Sturmian bounds for H₉⁸⁺ as a centred octagon

Nucleus 1 (charge 1) is at (0,0,0); nuclei 2–9 (charge 1) are at height z = 0, 2 from the z axis, at azimuths 0°, 45°, …, 315°. They are held fixed. An electron in ℝ³, at distances r₁, …, r₉ from them, has H = −½Δ − 1/r₁ − … − 1/r₉ in atomic units. We enclose its ground energy E.

Bounds are rounded outwards (lower ones down, upper ones up), and the ratios Mv/v up for E's lower bound and down for its upper one. Gaps and percentages of −E come from the printed bounds.

The point group D₈h makes the sites within {2–9} equivalent. The table gives the distances Rᵢⱼ, the potential of the other charges Zⱼ, and ⟨H⟩ (rounded up) in each nucleus's own 1s orbital. Distances, overlaps and matrices are shown rounded, but used unrounded.
site | to 1 | to 2–9 | Σ Zⱼ/Rᵢⱼ | 1s energy
1 | – | 2 (×8) | 4.00 | −4.28
2 | 2 | 1.53 (×2), 2.83 (×2), 3.70 (×2), 4 | 3.30 | −3.61
Site 1 gives E ≤ −4.28, and merging all 9 units of charge gives E ≥ −40.5.

In the inner product of −½Δ + k²/2, k/rᵢ = Σₙ Pᵢₙ/n, where Pᵢₙ projects on the n² Sturmians of shell n about site i (hydrogen orbitals, all with exponent k). So H ≥ −k²/2 exactly when K = Σ ZᵢPᵢₙ/n is at most k (Birman–Schwinger). Past shell N, replacing 1/n by 1/(N+1) raises K and gives a lower bound on E, while replacing it by 0 gives an upper bound. As Σₙ Pᵢₙ = 1, either leaves a finite matrix.

For N = 1, K ≤ 4.5 + ½Σ ZᵢPᵢ₁, and that sum's nonzero eigenvalues are those of Mᵢⱼ = S(Rᵢⱼ)Zⱼ, with the overlap S(R) = (1+kR)e^(−kR). For a positive v, the top one lies between the least and greatest (Mv)ᵢ/vᵢ (Collatz–Wielandt). At k = 5.1, S(1.53) = 0.0036 and the rest are under 0.0005. With v = 1 the greatest ratio is 1.008. So K ≤ 4.5 + 1.008/2 ≤ 5.1, and E ≥ −13.005.
For the upper bound, K ≥ Σ ZᵢPᵢ₁. At k = 1.75, S(1.53) = 0.253, S(2) = 0.136, S(2.83) = 0.042, S(3.70) = 0.012 and S(4) = 0.0073. Here are M, with its columns summed over equivalent sites, and a v:
M | 1 | 2–9 | v | Mv/v
1 | 1 | 1.087 | 1 | 2.087
2 | 0.136 | 1.620 | 1 | 1.755
So K reaches 1.755 ≥ 1.75, and E ≤ −1.53125.

For N = 2, K ≤ 3 + Σ Zᵢ(2Pᵢ₁/3 + Pᵢ₂/6). The ground state is positive, hence symmetric, which leaves 5 functions: the 1s, the 2s and the 2p that points away from the centroid, each summed over equivalent sites and divided by the root of their number. With w = kR, overlaps along a bond are e^(−w) times −2w²/3 (1s, 2s), 1+w−2w²/3+w³/3 (2s, 2s), 2w(1+w)/3 (1s, facing 2p), w(1+w−w²)/3 (2s, facing 2p), 1+w−w³/3 (parallel 2pσ) and 1+w+w²/3 (2pπ). At k = 3.75, let G be the Gram matrix, and d be 3.75 − 3 divided by 2Zᵢ/3 or Zᵢ/6. Then G ≤ diag(d) proves K ≤ k.
G | 1s on 1 | 2s on 1 | 1s on 2–9 | 2s on 2–9 | 2p on 2–9 | d
1s on 1 | 1.000 | 0.000 | 0.013 | −0.059 | −0.066 | 1.125
2s on 1 | 0.000 | 1.000 | −0.059 | 0.175 | 0.187 | 4.5
1s on 2–9 | 0.013 | −0.059 | 1.044 | −0.145 | −0.067 | 1.125
2s on 2–9 | −0.059 | 0.175 | −0.145 | 1.326 | 0.138 | 4.5
2p on 2–9 | −0.066 | 0.187 | −0.067 | 0.138 | 1.163 | 4.5
diag(d) − G has the positive pivots 0.125, 3.50, 0.0787, 2.84 and 3.18, so E ≥ −7.03125.

More shells, with k tuned, give these bounds in interval arithmetic. Only functions invariant under D₈h are needed, as the ground state is positive.
N | functions | tail 9/(N+1) | lower | upper | gap/(−E) | time
1 | 2 | 9/2 | −12.6 | −1.5 | 245% | 30 ms
2 | 5 | 3 | −6.89 | −2.42 | 99% | 40 ms
3 | 11 | 9/4 | −5.16 | −3.23 | 43% | 30 ms
4 | 19 | 9/5 | −4.70 | −3.89 | 18% | 30 ms
6 | 46 | 9/7 | −4.555 | −4.465 | 2.0% | 40 ms
8 | 90 | 1 | −4.539 | −4.513 | 0.57% | 60 ms
12 | 251 | 9/13 | −4.5325 | −4.5257 | 0.15% | 0.2 s
16 | 536 | 9/17 | −4.5311 | −4.5281 | 0.066% | 1.1 s
20 | 983 | 3/7 | −4.5306 | −4.5289 | 0.038% | 3.6 s
From N = 12 to 20 the gap falls like N^−2.7. The upper bound passes site 1's −4.28 by N = 6. An uncertified Ritz calculation in 387 Gaussians gives −4.5299.

A cut only misprices the weight beyond it. Here, uncertified, are the N = 20 trial state's weights ⟨Pᵢₙ⟩ in percent, the Gaussians' ⟨1/rᵢ⟩ = −∂E/∂Zᵢ, and the same derivative of the N = 2 lower bound.
site | n=1 | 2 | 3 | 4 | 5 | 6 | n>6 | ⟨1/rᵢ⟩ | at N=2
1 | 34.3 | 35.0 | 20.4 | 7.9 | 1.4 | 0.3 | 0.7 | 1.06 | 1.39
2 | 3.9 | 11.0 | 21.9 | 27.9 | 20.9 | 9.1 | 5.3 | 0.524 | 1.44
So ⟨−½Δ⟩ ≈ −4.530 + 1.06 + 8×0.524 ≈ 0.72. Cutting only some sites from 16 shells to 2 drops the lower bound from −4.532 to −6.740 for {2–9} (49% of −E) and −4.553 for {1} (0.46%).

Taking one nucleus away, with the others fixed, releases its repulsion less the rise in E:
removed | N | new E | repulsion lost | net energy released
1 | 16 | [−3.6912, −3.6870] | 4 | [3.1564, 3.1623]
2 | 10 | [−4.084, −4.072] | [3.3048, 3.3049] | [2.846, 2.860]
Losing nucleus 1 provably releases most among these.